A quantum dot of 23 unit cubes in four layers

Layer 1:
· · · · ·
· · A B ·
· · C · ·
· · · · ·

Layer 2:
· · D E F
G H I J ·
K L M · ·
N · · · ·

Layer 3:
· · · · ·
O P Q · ·
R S T · ·
· U V · ·

Layer 4:
· · · · ·
· · · · ·
· W · · ·
· · · · ·

Layers are stacked along z, with x to the right and y up the page. Bound the lowest eigenvalue λ of the continuum −∇² in the union of A to W, with ψ = 0 on its surface. Where is the coarse lower bound's slack?

Bounds are rounded outwards (lower ones down, upper ones up). Gaps come from the printed bounds.

Enlarging the dot lowers λ, so the enclosing 5×4×4 box gives λ ≥ π²(1/25 + 1/16 + 1/16) ≥ 1.628. The ball of the same volume 23, with a radius just under 1.7642, lies lower too (Faber–Krahn), so λ ≥ π²/1.7642² ≥ 3.171. Along a wall-to-wall chord of length ℓ, the kinetic energy is at least π²/ℓ² per unit probability. Summed over the axis-parallel chords through a point, 1/ℓ² is 1/16 + 1/9 + 1/9 = 41/144 in I; 1/9 + 1/9 + 1/9 = 1/3 in M, Q, S and T; 1/16 + 1/9 + 1/4 = 61/144 in G; 1/9 + 1/9 + 1/4 = 17/36 in K, L and P; 1/16 + 1/4 + 1/4 = 9/16 in H and J; 1/9 + 1/4 + 1/4 = 11/18 in A, O and R; and no less in B, C, D, E, F, N, U, V and W. So λ ≥ 41π²/144 ≥ 2.810.

A plane section, which costs at least its own lowest level (certified separately), can replace two of the chords. Each cube then pays for its section and for the chord normal to it.

normal | sections and their lower bounds | a cheapest cube | λ ≥
x | ACDIMQTV 3.20; HLPSUW 4.31; GKNOR 4.69; BEJ 9.58; F 19.73 | I: 3.20 + π²/16 | 3.81
y | ABGHIJOPQ 3.16; CKLMRSTW 3.20; DEF 10.96; UV 12.33; N 19.73 | G: 3.16 + π²/9 | 4.25
z | OPQRSTUV 2.72; DEFGHIJKLMN 3.10; ABC 9.58; W 19.73 | Q: 2.72 + π²/9 | 3.81

The inscribed 3×2×2 box GHIKLMOPQRST gives λ ≤ 11π²/18 ≤ 6.032. A better trial state mixes the normalized ground states of four boxes, each extended by zero: u₁ on GHIKLMOPQRST (3×2×2, level 6.032), u₂ on ACIMQT (1×2×3, level 13.44), u₃ on PQSTUV (2×3×1, level 13.44) and u₄ on DEIJ (2×2×1, level 14.81). Where they overlap, (∫uᵢuⱼ, ∫∇uᵢ·∇uⱼ) is (0.290, 1.36) for u₁u₂; (0.394, 1.84) for u₁u₃; (0.0356, −0.124) for u₁u₄; (0.174, 0.812) for u₂u₃; (0.136, 0.151) for u₂u₄. These are rounded to the safe side, and ψ = 50u₁ + 3u₂ + 4u₃ + 2u₄ has ∫ψ² ≥ 2786.528 and ∫|∇ψ|² ≤ 16615.74, so λ ≤ 5.963.

Hersch's method gives each shared face its own number p, and adds p∫ψ² over that face to the energy on one side and −p∫ψ² on the other, which changes nothing in total. Each cube then separates into intervals with these Robin coefficients at their ends (∞ at walls), and λ is at least the lowest cube's level. The table gives each interval's two coefficients and its ground state, with rounded constants and coordinates measured within the cube, and adds up the exact levels, each rounded down.

cube | x ends: ground state | y | z | level ≥
A | (∞, 1.8): sin(2.25x) | (1.1, ∞): sin(2.06(1−y)) | (∞, −2.1): sinh(2.03z) | 5.04 + 4.24 − 4.12 = 5.16
B | (−1.8, ∞): sinh(1.68(1−x)) | (∞, ∞): sin(πy) | (∞, −1.5): sinh(1.29z) | −2.82 + 9.86 − 1.66 = 5.38
C | (∞, ∞): sin(πx) | (∞, −1.1): sinh(0.553y) | (∞, −2.1): sinh(2.03z) | 9.86 − 0.31 − 4.12 = 5.43
D | (∞, 1.3): sin(2.12x) | (−3, ∞): sinh(2.98(1−y)) | (∞, ∞): sin(πz) | 4.49 − 8.91 + 9.86 = 5.44
E | (−1.3, 3.8): sinh(1.18(1−x) + 0.32) | (−1.9, ∞): sinh(1.80(1−y)) | (∞, ∞): sin(πz) | −1.39 − 3.24 + 9.86 = 5.23
F | (−3.8, ∞): sinh(3.80(1−x)) | (∞, ∞): sin(πy) | (∞, ∞): sin(πz) | −14.42 + 9.86 + 9.86 = 5.30
G | (∞, −0.7): sin(0.921x) | (−0.1, ∞): sin(1.50(1−y)) | (∞, −0.2): sin(1.43z) | 0.84 + 2.26 + 2.05 = 5.15
H | (0.7, −0.2): cos(0.555x − 0.90) | (−0.1, ∞): sin(1.50(1−y)) | (∞, 0.1): sin(1.63z) | 0.30 + 2.26 + 2.66 = 5.22
I | (0.2, 2.2): sin(1.22(1−x) + 0.51) | (0.2, 3): sin(1.31(1−y) + 0.41) | (2.1, 0.6): sin(1.39z + 0.59) | 1.49 + 1.71 + 1.93 = 5.13
J | (−2.2, ∞): sinh(2.14(1−x)) | (∞, 1.9): sin(2.27y) | (1.5, ∞): sin(2.17(1−z)) | −4.58 + 5.14 + 4.72 = 5.28
K | (∞, −0.6): sin(1.05x) | (3.8, 0.1): sin(1.31y + 0.33) | (∞, 0): sin(πz/2) | 1.10 + 1.72 + 2.46 = 5.28
L | (0.6, 0): cos(0.705(1−x)) | (∞, 0.1): sin(1.63y) | (∞, −0.2): sin(1.43z) | 0.49 + 2.66 + 2.05 = 5.20
M | (0, ∞): cos(πx/2) | (∞, −0.2): sin(1.43y) | (2.1, −0.2): sin(0.940z + 0.42) | 2.46 + 2.05 + 0.88 = 5.39
N | (∞, ∞): sin(πx) | (∞, −3.8): sinh(3.80y) | (∞, ∞): sin(πz) | 9.86 − 14.42 + 9.86 = 5.30
O | (∞, −0.8): sin(0.759x) | (−0.3, ∞): sin(1.35(1−y)) | (0.2, ∞): sin(1.69(1−z)) | 0.57 + 1.82 + 2.85 = 5.24
P | (0.8, 0.4): cos(1.03x − 0.66) | (−0.3, ∞): sin(1.35(1−y)) | (−0.1, ∞): sin(1.50(1−z)) | 1.06 + 1.82 + 2.26 = 5.14
Q | (−0.4, ∞): sin(1.26(1−x)) | (0, ∞): cos(πy/2) | (−0.6, ∞): sin(1.05(1−z)) | 1.59 + 2.46 + 1.10 = 5.15
R | (∞, −1.1): sinh(0.553x) | (∞, 0.3): sin(1.74y) | (0, ∞): cos(πz/2) | −0.31 + 3.03 + 2.46 = 5.18
S | (1.1, 0.6): cos(1.20x − 0.74) | (2.9, 0.3): sin(1.35y + 0.44) | (0.2, 3.8): sin(1.37(1−z) + 0.35) | 1.44 + 1.82 + 1.87 = 5.13
T | (−0.6, ∞): sin(1.05(1−x)) | (2.3, 0): cos(1.12(1−y)) | (0.2, ∞): sin(1.69(1−z)) | 1.10 + 1.25 + 2.85 = 5.20
U | (∞, 0.8): sin(1.96x) | (∞, −2.9): sinh(2.88y) | (∞, ∞): sin(πz) | 3.83 − 8.31 + 9.86 = 5.38
V | (−0.8, ∞): sin(0.759(1−x)) | (∞, −2.3): sinh(2.25y) | (∞, ∞): sin(πz) | 0.57 − 5.06 + 9.86 = 5.37
W | (∞, ∞): sin(πx) | (∞, ∞): sin(πy) | (−3.8, ∞): sinh(3.80(1−z)) | 9.86 + 9.86 − 14.42 = 5.30

Hence λ ≥ 5.13, set by I and S, which beats the planes' 4.25. Subdividing tightens this. Each row below uses the optimal p on its grid for the lower bound, and Rayleigh–Ritz with piecewise triquadratic functions for the upper one. Graded parts grow as 1:3:5 from both ends.

parts per side | numbers p | functions | lower | upper | gap/upper | time
1 | 35 | 75 | 5.21 | 5.71 | 8.8% | 10 ms
2 equal | 416 | 983 | 5.36 | 5.63 | 4.8% | 70 ms
4 equal | 3872 | 9711 | 5.47 | 5.60 | 2.3% | 1.1 s
4 graded | 3872 | 9711 | 5.509 | 5.592 | 1.5% | 1.1 s
6 graded | 13680 | 35015 | 5.545 | 5.587 | 0.75% | 10 s

With undivided cubes, the best p makes all 23 levels equal, and their Lagrange multipliers act as probabilities. On the best trial state the 23 inequalities have a total slack of 5.587 − 5.21 ≈ 0.38. The shares, uncertified, are:

cube | multiplier | trial probability | slack
S | 18.5% | 17.9% | 31.3%
L | 12.4% | 13.9% | 3.0%
P | 11.0% | 13.0% | 1.3%
H | 11.5% | 12.9% | 3.2%
I | 11.5% | 7.8% | 29.5%
M | 7.1% | 6.4% | 7.5%
T | 6.5% | 6.3% | 6.0%
Q | 4.7% | 5.0% | 1.9%
R | 3.6% | 4.1% | 1.6%
K | 3.4% | 4.0% | 4.1%
O | 2.8% | 3.6% | 0.2%
G | 2.5% | 3.4% | 0.1%
U | 0.7% | 0.4% | 1.9%
A | 1.0% | 0.3% | 2.0%
J | 0.7% | 0.2% | 1.7%
V | 0.4% | 0.2% | 0.6%
C | 0.4% | 0.2% | 0.8%
W | 0.4% | 0.2% | 1.6%
D | 0.4% | 0.1% | 1.1%
N | 0.1% | <0.1% | 0.5%
the other three together | 0.4% | 0.1% | 0.1%